Thermal magnetization of the spin-½ anisotropic XY antiferromagnet in a field on the chain at T = 6

The infinite chain has a site at each integer. Bonds join sites that differ by 1. Each site has Pauli matrices X, Y, Z, and H is the sum of 2 XᵢXⱼ + YᵢYⱼ over bonds and −2 Zᵢ over sites. Bound ⟨Z₁⟩, where spin 1 is on the site at 0, in any equilibrium state at temperature T = 6 that has all of H's symmetries.

Bounds are rounded outwards (lower ones down, upper ones up), unless marked "about". Gaps come from the printed numbers.

In equilibrium no local operator a can lower the free energy, which gives the energy–entropy balance ⟨a†[H,a]⟩/T ≥ ⟨a†a⟩ ln(⟨a†a⟩/⟨aa†⟩). The right side is convex, and so at least its tangent (1 + t)⟨a†a⟩ − c⟨aa†⟩ whenever c ≥ eᵗ.

Let spins 2, 3 and 4 be those at positions 1, −1 and 2. Then [H, X₁] = −2iZ₁Y₂ − 2iZ₁Y₃ − 4iY₁ and [H, Z₁] = −4iY₁X₂ − 4iY₁X₃ + 2iX₁Y₂ + 2iX₁Y₃, and so on. Symmetry, with complex conjugation, reduces the averages needed below to m₁ = ⟨Z₁⟩, m₂ = ⟨X₁X₂⟩, m₃ = ⟨Y₁Y₂⟩, m₄ = ⟨Z₁Z₂⟩, m₅ = ⟨Z₁Y₂Y₃⟩, m₆ = ⟨Z₁X₂X₃⟩, m₇ = ⟨Y₁Y₂Z₃⟩, m₈ = ⟨X₁X₂Z₃⟩, m₉ = ⟨X₂X₃⟩ and m₁₀ = ⟨Y₂Y₃⟩. Each inequality is scaled to whole numbers.

For a lower bound:
a = X₂ + iY₂ − X₁ − iY₁ has ⟨a†a⟩ = 4 − 4m₁ − 2m₂ − 2m₃, ⟨aa†⟩ = 4 + 4m₁ − 2m₂ − 2m₃ and ⟨a†[H,a]⟩ = −16 + 28m₁ − 8m₂ − 12m₄ + 4m₅ + 8m₆, and with t = −1/8, c = 23/26 gives −410 + 1826m₁ − 211m₂ − 3m₃ − 312m₄ + 104m₅ + 208m₆ ≥ 0.
a = X₁X₂ + iX₁Y₂ + iY₁X₂ − Y₁Y₂ has ⟨a†a⟩ = 4 − 8m₁ + 4m₄, ⟨aa†⟩ = 4 + 8m₁ + 4m₄ and ⟨a†[H,a]⟩ = −32 + 64m₁ − 20m₂ − 4m₃ − 32m₄ + 8m₇ + 16m₈, and with t = −1/4, c = 11/14 gives −109 + 482m₁ − 70m₂ − 14m₃ − 109m₄ + 28m₇ + 56m₈ ≥ 0.
a = X₂ + iY₂ − X₁Z₂ has ⟨a†a⟩ = 3 − 2m₁ − 2m₂, ⟨aa†⟩ = 3 + 2m₁ + 2m₂ and ⟨a†[H,a]⟩ = 6m₁ − 12m₂ − 4m₃ + 2m₅ − 4m₆ + 8m₉, and with t = 1/2, c = 5/3 gives 3 + 44m₁ + 26m₂ − 4m₃ + 2m₅ − 4m₆ + 8m₉ ≥ 0.
a = X₂ + iY₂ − X₁Z₂ + iZ₁Y₂ has ⟨a†a⟩ = 4 − 2m₂ − 2m₄, ⟨aa†⟩ = 4 + 4m₁ + 2m₂ + 2m₄ and ⟨a†[H,a]⟩ = 8m₁ − 20m₂ − 4m₃ + 8m₄ − 8m₆ − 8m₈ + 8m₉, and with t = 1/2, c = 5/3 gives 2 + 24m₁ + 9m₂ − 2m₃ + 23m₄ − 4m₆ − 4m₈ + 4m₉ ≥ 0.
a = Z₂ + iX₁Y₂ − Y₁Y₂ + Z₁Z₂ has ⟨a†a⟩ = 4 + 4m₂, ⟨aa†⟩ = 4 + 4m₁ and ⟨a†[H,a]⟩ = −16 + 16m₁ − 40m₂ − 4m₃ − 4m₄ − 4m₅ − 4m₇ − 24m₉, and with t = −1, c = 3/8 gives −7 + 25m₁ − 40m₂ − 4m₃ − 4m₄ − 4m₅ − 4m₇ − 24m₉ ≥ 0.
Added with weights 1, 2, 22, 24, 11, these make −591 + 4609m₁ − 3m₂ − 211m₃ − 22m₄ + 104m₅ + 24m₆ + 12m₇ + 16m₈ + 8m₉ ≥ 0. As no m exceeds 1 in size, m₁ ≥ 191/4609, about 0.041.

For an upper bound:
a = Z₂ − X₁X₂ + Z₁ − Z₁Z₂ has ⟨a†a⟩ = 4 − 4m₁ − 2m₃ + 2m₄, ⟨aa†⟩ = 4 − 4m₁ − 2m₃ + 2m₄ and ⟨a†[H,a]⟩ = 4m₁ − 12m₂ − 16m₃ − 4m₅ − 8m₆ + 8m₇ + 16m₈ + 8m₁₀, and with t = 0, c = 1 gives m₁ − 3m₂ − 4m₃ − m₅ − 2m₆ + 2m₇ + 4m₈ + 2m₁₀ ≥ 0.
a = Z₂ + Y₁Y₂ + Z₁ − Z₁Z₂ has ⟨a†a⟩ = 4 − 4m₁ + 2m₂ + 2m₄, ⟨aa†⟩ = 4 − 4m₁ + 2m₂ + 2m₄ and ⟨a†[H,a]⟩ = 4m₁ − 20m₂ − 12m₃ + 4m₅ + 8m₆ + 8m₇ + 16m₈ − 16m₉, and with t = 0, c = 1 gives m₁ − 5m₂ − 3m₃ + m₅ + 2m₆ + 2m₇ + 4m₈ − 4m₉ ≥ 0.
a = X₂ − X₁Z₂ + iY₁ − iZ₁Y₂ has ⟨a†a⟩ = 4 + 4m₄, ⟨aa†⟩ = 4 − 4m₄ and ⟨a†[H,a]⟩ = 8m₁ − 20m₂ − 4m₃, and with t = 1/4, c = 9/7 gives 3 + 28m₁ − 70m₂ − 14m₃ − 213m₄ ≥ 0.
a = X₁X₂ − iX₁Y₂ − iY₁X₂ − Y₁Y₂ has ⟨a†a⟩ = 4 + 8m₁ + 4m₄, ⟨aa†⟩ = 4 − 8m₁ + 4m₄ and ⟨a†[H,a]⟩ = 32 + 64m₁ − 20m₂ − 4m₃ + 32m₄ − 8m₇ − 16m₈, and with t = 3/2, c = 9/2 gives 20 − 68m₁ − 5m₂ − m₃ + 20m₄ − 2m₇ − 4m₈ ≥ 0.
a = −iY₂ + X₁Z₂ − iY₁ + Z₁X₂ has ⟨a†a⟩ = 4 − 4m₂ + 4m₃ + 4m₄, ⟨aa†⟩ = 4 + 4m₂ + 4m₃ − 4m₄ and ⟨a†[H,a]⟩ = 16 + 32m₁ − 32m₂ + 8m₃ + 16m₄ + 16m₉ − 8m₁₀, and with t = 3/2, c = 9/2 gives 8 + 4m₁ + 17m₂ + 7m₃ − 19m₄ + 2m₉ − m₁₀ ≥ 0.
Added with weights 12, 12, 1, 27, 17, these make 679 − 1716m₁ − 12m₂ − 6m₃ + 4m₄ − 6m₇ − 12m₈ − 14m₉ + 7m₁₀ ≥ 0. As no m exceeds 1 in size, m₁ ≤ 185/429, about 0.431.

Imposing this for every a on k connected sites, at 12 equally spaced t up to ±1.375, with stationarity and positive density matrices on k + 1 sites, is a semidefinite program. Gaps are relative to a 14-site cluster's uncertified 0.29.
k | shapes of k sites | unknown averages | m₁ ≥ | m₁ ≤ | gap | time
1 | 1 | 4 | −0.073 | 0.474 | 189% | 0.5 s
2 | 1 | 12 | 0.194 | 0.372 | 61% | 0.1 s
3 | 1 | 37 | 0.237 | 0.337 | 34% | 1 s
4 | 1 | 123 | 0.259 | 0.316 | 20% | 42 s

At k = 3, the range is [−0.948, 0.948] without the balance inequalities, [0.237, 0.521] with only the negative t, [0.188, 0.337] with only the positive t, and [0.231, 0.343] with four t up to ±1.125. Leaving out stationarity gives [0.234, 0.341]. At other temperatures, with the t spaced to suit, it is [0.078, 0.087] at T = 24, [0.145, 0.175] at T = 12, [0.303, 0.541] at T = 3 and [0.274, 0.670] at T = 3/2.